Handy–Bessis bounds for the potential 3r⁴ + 2r⁶ (five dimensions, ℓ = 0)

A particle in five dimensions has H = p² + V(r), with V = 3r⁴ + 2r⁶ and ħ = 2m = 1. Its angular momentum is ℓ = 0. Bound the lowest level of this sector, E₀.

Bounds, including derived ones, are rounded outwards (lower ones down, upper ones up). Widths and widening factors come from the printed numbers.

The reduced radial function u obeys −u″ + Uu = Eu, with U = 2r⁻² + 3r⁴ + 2r⁶, and vanishes at the origin like r². The lowest state has no node, so μₜ = ∫rᵗ Gu dr, with G = r², are the moments of a positive measure. For a test function Gh, (H − E)Gh = GR with
  R = −h″ − 4r⁻¹h′ + (2r⁶ + 3r⁴ − E)h.
At E = E₀, ∫GRu dr = 0. Taking h = rᵗ gives
  2μₜ₊₆ + 3μₜ₊₄ − Eμₜ − t(t + 3)μₜ₋₂ = 0
With μ₀ = 1, in terms of E, μ₁, μ₋₁, μ₂, μ₃, μ₄ and μ₅,
  μ₆ = 0.5E − 1.5μ₄
  μ₇ = 0.5Eμ₁ + 2μ₋₁ − 1.5μ₅
  μ₈ = 5 − 0.75E + 0.5Eμ₂ + 2.25μ₄
  μ₉ = 9μ₁ − 0.75Eμ₁ − 3μ₋₁ + 0.5Eμ₃ + 2.25μ₅

Their Hankel matrix must be positive, also when weighted by r⁻¹. For instance,
  μ₄μ₆ − μ₅² = 0.5Eμ₄ − 1.5μ₄² − μ₅² ≥ 0
  μ₅μ₇ − μ₆² = −0.25E² + 1.5Eμ₄ + 0.5Eμ₁μ₅ − 2.25μ₄² − 1.5μ₅² + 2μ₅μ₋₁ ≥ 0
Where that fails, some h has R > 0, which the integral above forbids at E₀. At E = 10,
  h = r² − 3r + 2.35
  h′ = 2r − 3
  h″ = 2
  R = 2r⁸ − 6r⁷ + 7.7r⁶ − 9r⁵ + 7.05r⁴ − 10r² + 30r − 33.5 + 12r⁻¹
R is positive for r > 0, with minimum 0.11 at r ≈ 0.850. As h > 0 too, the local energy E + R/h exceeds E, and E₀ > 10 (Barta).
At E = 13.4,
  h = r⁴ − 4.5r³ + 6.4r² − 2.13r − 1.07
  h′ = 4r³ − 13.5r² + 12.8r − 2.13
  h″ = 12r² − 27r + 12.8
  R = 2r¹⁰ − 9r⁹ + 15.8r⁸ − 17.76r⁷ + 17.06r⁶ − 6.39r⁵ − 16.61r⁴ + 60.3r³ − 113.76r² + 109.542r − 49.662 + 8.52r⁻¹
R is positive for r > 0, with minimum 0.021 at r ≈ 1.06. Here h changes sign at r ≈ 1.45. Kept only where h < 0, so that hR < 0, the test function is a trial state of energy below E, so E₀ < 13.4.
The table has the best bounds found as more moments are used, each with an exactly checked h. Diagonalization guides the search for E. The interval's width is relative to the first excitation energy in this sector, E₁ − E₀ ≈ 17.3.

moments up to | matrix size | E₀ | width | seconds
r⁶ | 4 | ≥ −0.1 | — | 0.04
r⁸ | 5 | ≥ 10.5 | — | 0.06
r¹⁰ | 6 | [10.5, 13.1] | 0.15 | 0.08
r¹² | 7 | [12.36, 13.1] | 0.043 | 0.1
r¹⁴ | 8 | [12.36, 12.484] | 0.0072 | 0.1
r¹⁶ | 9 | [12.4591, 12.483] | 0.0014 | 0.1
r²⁰ | 11 | [12.46332, 12.4643] | 5.7×10⁻⁵ | 0.2
r²⁴ | 13 | [12.463571, 12.463604] | 1.9×10⁻⁶ | 0.3
r²⁸ | 15 | [12.4635861, 12.4635876] | 8.7×10⁻⁸ | 0.5

With moments up to r¹²: leaving out the matrix weighted by r⁻¹ widens the interval to [8.3, 15.0], by a factor of 9.1. Any positive factor may multiply both the measure and the test function, which changes the recursion. With moments up to r¹², and factors scaled to the diagonalized state's size:

factor | E₀ | width
exp(−r) | [12.17, 12.80] | 0.036
exp(−3r) | [12.10, 12.81] | 0.041
exp(−8r) | [11.4, 13.6] | 0.13
exp(−0.7r²) | [12.28, 12.52] | 0.014
exp(−2r²) | [12.416, 12.56] | 0.0083
exp(−4r²) | [12.19, 13.6] | 0.082

With the factor exp(−2r²),
  R = −h″ + (8r − 4r⁻¹)h′ + (2r⁶ + 3r⁴ − 16r² + 20 − E)h
  2μₜ₊₆ + 3μₜ₊₄ − 16μₜ₊₂ + [4(2t + 5) − E]μₜ − t(t + 3)μₜ₋₂ = 0
At E = 12.4,
  h = r⁶ − 4.8r⁵ + 8.3r⁴ − 7.4r³ + 4.38r² − 1.01r + 1
  h′ = 6r⁵ − 24r⁴ + 33.2r³ − 22.2r² + 8.76r − 1.01
  h″ = 30r⁴ − 96r³ + 99.6r² − 44.4r + 8.76
  R = 2r¹² − 9.6r¹¹ + 19.6r¹⁰ − 29.2r⁹ + 17.66r⁸ + 52.58r⁷ − 62.06r⁶ − 113.11r⁵ + 207.6r⁴ − 25.68r³ − 145.032r² + 117.444r − 36.2 + 4.04r⁻¹
R is positive for r > 0, with minimum 0.0025 at r ≈ 0.689. Also h > 0, so E₀ > 12.4.
At E = 12.6,
  h = r⁴ − 2r³ + r² − 0.56r − 0.64
  h′ = 4r³ − 6r² + 2r − 0.56
  h″ = 12r² − 12r + 2
  R = 2r¹⁰ − 4r⁹ + 5r⁸ − 7.12r⁷ − 14.28r⁶ + 30.32r⁵ + 21.48r⁴ − 53.84r³ + 5.64r² + 27.376r − 14.736 + 2.24r⁻¹
R is positive for r > 0, with minimum 0.0061 at r ≈ 0.862. Here h changes sign at r ≈ 1.73, so E₀ < 12.6.

moments up to | E₀ with this factor | width | seconds
r⁶ | ≥ 8.5 | — | 0.06
r⁸ | [11.5, 15.6] | 0.24 | 0.07
r¹⁰ | [11.8, 12.57] | 0.045 | 0.09
r¹² | [12.416, 12.56] | 0.0083 | 0.1
r¹⁴ | [12.455, 12.481] | 0.0015 | 0.1
r¹⁶ | [12.4598, 12.4643] | 2.6×10⁻⁴ | 0.2
r²⁰ | [12.46352, 12.46366] | 8.1×10⁻⁶ | 0.2
r²⁴ | [12.4635864, 12.4635906] | 2.4×10⁻⁷ | 0.3

Together, these bounds put E₀ in [12.4635864, 12.4635876].

Perturbation theory about the oscillator 16r², whose lowest state is r² exp(−2r²), multiplies that state by 1 + h₁ + h₂ + …, with
  h₁ = (1095r² − 252r⁴ − 64r⁶)/1536
  h₂ = (2062035r² + 9742770r⁴ − 5215440r⁶ − 449760r⁸ + 359424r¹⁰ + 40960r¹²)/47185920
Its partial sums, of the terms as rounded, compare with the best bounds on E₀ as follows.

order | energy term | sum | (sum − nearer bound)/(E₁ − E₀)
0 and 1 | 3295/256 ≈ 12.8711 | 12.8711 | 0.024
2 | ≈ −0.4370 | 12.4341 | −0.0017
3 | ≈ 0.0520 | 12.4861 | 0.0013
4 | ≈ −0.0860 | 12.4001 | −0.0037
5 | ≈ 0.2511 | 12.6512 | 0.011
6 | ≈ −0.8664 | 11.7848 | −0.039

Let E* be the lowest level for ℓ = 1. With test functions r³ exp(−2r²) h,
  R = −h″ + (8r − 6r⁻¹)h′ + (2r⁶ + 3r⁴ − 16r² + 28 − E)h
  2μₜ₊₆ + 3μₜ₊₄ − 16μₜ₊₂ + [4(2t + 7) − E]μₜ − t(t + 5)μₜ₋₂ = 0
  μ₆ = −14 + 0.5E + 8μ₂ − 1.5μ₄
  μ₇ = −18μ₁ + 0.5Eμ₁ + 3μ₋₁ + 8μ₃ − 1.5μ₅
  μ₈ = 28 − 0.75E − 34μ₂ + 0.5Eμ₂ + 10.25μ₄
At E = 18.5,
  h = r⁴ − 6r³ + 10r² − 4r + 4
  h′ = 4r³ − 18r² + 20r − 4
  h″ = 12r² − 36r + 20
  R = 2r¹⁰ − 12r⁹ + 23r⁸ − 26r⁷ + 22r⁶ + 84r⁵ − 106.5r⁴ − 137r³ + 155r² + 74r − 102 + 24r⁻¹
R is positive for r > 0, with minimum 0.11 at r ≈ 1.06. Also h > 0, so E* > 18.5.
At E = 19.6,
  h = r⁴ − 1.5r³ + 0.2r² − 0.24r − 1.1
  h′ = 4r³ − 4.5r² + 0.4r − 0.24
  h″ = 12r² − 9r + 0.4
  R = 2r¹⁰ − 3r⁹ + 3.4r⁸ − 4.98r⁷ − 17.6r⁶ + 23.28r⁵ + 33.9r⁴ − 44.76r³ − 13.52r² + 32.064r − 12.04 + 1.44r⁻¹
R is positive for r > 0, with minimum 0.068 at r ≈ 0.842. Here h changes sign at r ≈ 1.69, so E* < 19.6.
Moments up to r²⁴ put E* in [19.3427760, 19.3427802], and E* − E₀ in [6.8791884, 6.8791938].